Heat-bath dynamics of the paths of a 3-state Markov chain

A doubly infinite sequence of the letters a, b, c is a stationary Markov chain, whose transition matrix is [[3,2,1], [2,2,2], [2,1,3]]/6. At rate 1 each site is redrawn given all the others. Bound the generator's gap Δ in equilibrium.

All bounds are rounded outwards (lower ones down, upper ones up). The percentage width comes from the printed bounds, as does the percentage after “at least”, which is rounded down.

Minus the generator is H = Σhᵢ, with projectors hᵢ = 1 − (conditional average over site i). In each context, with a dot for that site, the odds of a:b:c are
9:4:2 in a·a
6:4:1 in a·b
3:4:3 in a·c
3:2:2 in b·a
2:2:1 in b·b
1:2:3 in b·c
3:1:3 in c·a
4:2:3 in c·b
2:2:9 in c·c

Path coupling gives Δ ≥ κ if a one-site difference between two copies always heals faster, by κ, than it spreads. The difference heals at rate 1, and spreads at the total variation by which it shifts a neighbour's law. When the site beyond is a, b, c, that is:
difference | left | right | worst total
a/b | 16/165, 4/35, 2/21 | 6/35, 8/55, 1/5 | 11/35
a/c | 3/10, 11/42, 25/91 | 31/105, 8/33, 51/130 | 9/13
b/c | 27/110, 3/10, 14/39 | 1/7, 8/45, 5/26 | 43/78
So κ = 1 − 9/13 = 4/13.

On 2 free sites (in parentheses) between fixed ones, the slowest blocks of H are
a(aa,ab,ac,ba,bb,bc,ca,cb,cc)a: eigenvalues 0, 0.738, 0.912, 1.09, 1.26, …
a(aa,ab,ac,ba,bb,bc,ca,cb,cc)c: eigenvalues 0, 0.699, 0.925, 1.07, 1.30, …
b(aa,ab,ac,ba,bb,bc,ca,cb,cc)a: [[204,−56,−28,−60,0,0,−60,0,0], [−126,280,−28,0,−84,0,0,−42,0], [−126,−56,357,0,0,−70,0,0,−105], [−90,0,0,270,−60,−60,−60,0,0], [0,−84,0,−90,276,−60,0,−42,0], [0,0,−35,−90,−60,290,0,0,−105], [−90,0,0,−60,0,0,270,−30,−90], [0,−84,0,0,−84,0,−90,348,−90], [0,0,−35,0,0,−70,−90,−30,225]]/210, eigenvalues 0, 0.728, 0.903, 1.10, 1.27, …
b(aa,ab,ac,ba,bb,bc,ca,cb,cc)c: eigenvalues 0, 0.683, 0.919, 1.08, 1.32, …
c(aa,ab,ac,ba,bb,bc,ca,cb,cc)a: eigenvalues 0, 0.706, 0.921, 1.08, 1.29, …
c(aa,ab,ac,ba,bb,bc,ca,cb,cc)b: eigenvalues 0, 0.727, 0.915, 1.08, 1.27, …
c(aa,ab,ac,ba,bb,bc,ca,cb,cc)c: eigenvalues 0, 0.654, 0.935, 1.07, 1.35, …

A short certificate, checked exactly, is M = {h₁,h₂} + ΣᵢΣ_P aᵢ(P) Pᵢ ≥ 0, where h = ΣP, with one projector P for each context:
context | a₁, a₂ | 1 − Σa
a·a, c·c | 0.25, 0.35 | 0.4
a·b | 0.35, 0.25 | 0.4
a·c, b·c | 0.2, 0.4 | 0.4
b·a | 0.3, 0.3 | 0.4
b·b, c·a, c·b | 0.4, 0.2 | 0.4
The anticommutators have total weight 1 at distance 1, as in H², and farther terms commute and have products ≥ 0. So the translates of M add up to at most H² − 0.4H, and Δ ≥ 0.4.

The transfer matrix on a, b, c is [[3,2,1], [2,2,2], [2,1,3]]/6. From (6x − 1)²(x − 1) = 0 its top eigenvalue is 1, with left vector (10, 7, 8) and right (1, 1, 1). So P(aa) = 1/5, P(ab) = 2/15, P(ac) = 1/15, P(ba) = 7/75, P(bb) = 7/75, P(bc) = 7/75, P(ca) = 8/75, P(cb) = 4/75, P(cc) = 4/25.

Upper bounds. A test function Σₓe^(ikx)uₓ gives Δ ≤ f/S, its Dirichlet form over its variance, per site. Below, [w] is 1 where the string w occurs and 0 elsewhere. For u = [c] at k = 0, f sums probability × rate × |change|² over one direction of each move that contributes: a(c→a)a 1/45 × 3/5 × 1; a(c→a)b 1/90 × 6/11 × 1; a(c→a)c 1/30 × 3/10 × 1; a(c→b)a 1/45 × 4/15 × 1; a(c→b)b 1/90 × 4/11 × 1; a(c→b)c 1/30 × 2/5 × 1; b(c→a)a 7/225 × 3/7 × 1; b(c→a)b 7/450 × 2/5 × 1; b(c→a)c 7/150 × 1/6 × 1; b(c→b)a 7/225 × 2/7 × 1; b(c→b)b 7/450 × 2/5 × 1; b(c→b)c 7/150 × 1/3 × 1; c(c→a)a 4/75 × 3/7 × 1; c(c→a)b 2/75 × 4/9 × 1; c(c→a)c 2/25 × 2/13 × 1; c(c→b)a 4/75 × 1/7 × 1; c(c→b)b 2/75 × 2/9 × 1; c(c→b)c 2/25 × 2/13 × 1. S is the Fourier sum of the covariances at all distances. The best few distinct bounds from each length of string, with k the best multiple of π/2 or π/3 for each u:
u | mean | covariance at distance 0, 1, … | k | S | f | Δ ≤
[a] | 2/5 | 6/25, 1/25, 1/150 | 0 | 42/125 | 0.2172 | 0.647
[c] | 8/25 | 136/625, 36/625, 74/5625 | 0 | 1144/3125 | 0.1836 | 0.502
[a] − [c] | 2/25 | 446/625, 338/1875, 151/3750 | 0 | 3674/3125 | 0.608 | 0.518
[b] − [c] | −1/25 | 374/625, 197/1875, 23/1250 | 0 | 2666/3125 | 0.536 | 0.629
[aa] | 1/5 | 4/25, 3/50, 1/100 | 0 | 38/125 | 417/1540 | 0.891
[cc] | 4/25 | 84/625, 34/625, 9/625 | 0 | 876/3125 | 0.1934 | 0.690
[aaa] | 1/10 | 9/100, 1/25, 3/200 | 0 | 103/500 | 145/616 | 1.15
[ccc] | 2/25 | 46/625, 21/625, 17/1250 | 0 | 554/3125 | 0.1582 | 0.893
Optimizing u on 2, 3, 4, 5 sites (6, 18, 54, 162 parameters, 0.1 s) gives Δ ≤ 0.4924, 0.49111, 0.49099, 0.49098 at k = 0.

Lower bounds. Let εₘ be the least nonzero level of m consecutive terms with the worst fixed boundary. Terms more than 1 apart commute, so their products are ≥ 0, and ‖h‖ ≤ 1. Squaring the block and adding its translates, as Knabe did, then gives Δ ≥ (mεₘ − 1)/(m − 1). Gosset and Mozgunov's weights j(m + 1 − j) on the terms give (35/32)(ε₅ − 1/7) at m = 5. More flexibly, a semidefinite program makes Σᵢⱼhᵢhⱼ/(m − |i − j|) − γΣhᵢ/m + Y⊗1 − 1⊗Y ≥ 0 on the block, where Y acts on the excited states of m − 1 terms, within each class of strings that they connect. Over all translates Y cancels and only distant products are missing, so H² ≥ γH and Δ ≥ γ.
m | largest matrix | εₘ ≥ | that boundary | Knabe | Gosset–Mozgunov | unknowns in Y | γ | seconds
2 | 9 | 0.6542 | c…c | 0.3084 | 0.3084 | 27 | 0.466 | 0.04
3 | 27 | 0.5680 | c…c | 0.352 | 0.372 | 324 | 0.4881 | 0.1
4 | 81 | 0.5354 | c…c | 0.380 | 0.399 | 3159 | 0.49059 | 10
5 | 243 | 0.5202 | c…c | 0.400 | 0.412 | – | not run | 0.3

What mattered at m = 3. Each version of that inequality is limited by a worst block state (uncertified), whose products at distance 0, 1, … add up to about the best γ, in units of its energy. With Y = 0 it has 24, 50, 26% of its energy on successive terms, whereas Y forces equal shares.
version | % of its energy in the leading contexts | products by distance | γ
Y = 0 | c·c: 33, c·a: 16, a·c: 16, c·b: 14, the rest: 21 | 1.000, −0.648, 0.002 | 0.353
no products beyond distance 1 | c·c: 23, c·a: 16, a·c: 13, c·b: 13, the rest: 35 | 1.000, −0.530 | 0.470
full | c·a: 18, c·c: 16, a·c: 12, b·c: 11, the rest: 43 | 1.000, −0.516, 0.004 | 0.4881

So 0.49059 ≤ Δ ≤ 0.49098, a width of 0.079% of the upper bound. The level ε₅ exceeds Δ by at least 5.9%.